Ground-state positivity for an Ising model with Dzyaloshinskii–Moriya terms on a tree of five sites

Each site has a spin ½ with Pauli matrices X, Y, Z, and a string is a product of these. Without a trial state, bound ⟨O⟩ from below in every ground state, for
  (a) H = Z₁Z₂ + Z₂Z₃ + Z₂Z₄ + Z₄Z₅ + 2X₁Z₂ − 2Z₁X₂ + 2X₂Z₃ − 2Z₂X₃ + 2X₂Z₄ − 2Z₂X₄ + 2X₄Z₅ − 2Z₄X₅
    O = Z₂X₃
  (b) H = 2Z₁Z₂ + 2Z₂Z₃ + 2Z₂Z₄ + 2Z₄Z₅ + X₁Z₂ − Z₁X₂ + X₂Z₃ − Z₂X₃ + X₂Z₄ − Z₂X₄ + X₄Z₅ − Z₄X₅
    O = Z₂X₃

Lower bounds are rounded down. Percentages come from the rounded numbers as printed.

(a) No operator A can lower a ground state's energy E₀, so ⟨A†[H, A]⟩ = ⟨A†(H − E₀)A⟩ ≥ 0. Write Re for the Hermitian part. Squares have nonnegative means in any state. Take
  A₁ = 5Z₃ − 2iZ₂Y₃
    [H, A₁] = −4X₃ + 8Z₁Y₂Y₃ + 20iZ₂Y₃ − 8Z₃ − 8Y₂Y₃Z₄
    Re(A₁†[H, A₁]) = −80 − 8Z₂Z₃ + 16Z₁X₂ + 116Z₂X₃ − 16X₂Z₄
  A₂ = 10X₂ + 5iY₂X₃ − 2iY₂Z₃ − 4Z₁ + 4Z₄
    A₂†A₂ = 161 − 100Z₂X₃ + 40Z₂Z₃ − 80Z₁X₂ + 80X₂Z₄ − 32Z₁Z₄
Let W = 5Re(A₁†[H, A₁]) + A₂†A₂, and compare it with O term by term:
operator | coefficient in W | in 480·O
Z₂X₃ | 5·116 − 100 = 480 | 480
Z₂Z₃ | 5·(−8) + 40 = 0 | 0
Z₁X₂ | 5·16 − 80 = 0 | 0
X₂Z₄ | 5·(−16) + 80 = 0 | 0
Z₁Z₄ | −32 | 0
1 | 5·(−80) + 161 = −239 | 0
So 480·O = W + 239 + 32Z₁Z₄. As ⟨W⟩ ≥ 0 and no string's mean exceeds 1 in size, ⟨O⟩ ≥ (239 − 32)/480 = 69/160 ≥ 0.4312.

Numerically (uncertified) the least mean is 0.675, of which the bound proves 64%.

(b) Take
  A₁ = 3Z₃ − iZ₂Y₃
    [H, A₁] = −4X₃ + 2Z₁Y₂Y₃ + 6iZ₂Y₃ − 2Z₃ − 2Y₂Y₃Z₄
    Re(A₁†[H, A₁]) = −12 − 4Z₂Z₃ + 2Z₁X₂ + 20Z₂X₃ − 2X₂Z₄
  A₂ = 5Y₂ − 2iX₂X₃ + 4iX₂Z₃ + 2iZ₁Z₂ − 2iZ₂Z₄
    A₂†A₂ = 53 − 20Z₂X₃ + 40Z₂Z₃ − 20Z₁X₂ + 20X₂Z₄ − 8Z₁Z₄
Let W = 10Re(A₁†[H, A₁]) + A₂†A₂:
operator | in W | in 180·O
Z₂X₃ | 10·20 − 20 = 180 | 180
Z₂Z₃ | 10·(−4) + 40 = 0 | 0
Z₁X₂ | 10·2 − 20 = 0 | 0
X₂Z₄ | 10·(−2) + 20 = 0 | 0
Z₁Z₄ | −8 | 0
1 | 10·(−12) + 53 = −67 | 0
So 180·O = W + 67 + 8Z₁Z₄. Thus ⟨O⟩ ≥ (67 − 8)/180 = 59/180 ≥ 0.3277.

Numerically the least mean is 0.450, of which the bound proves 73%.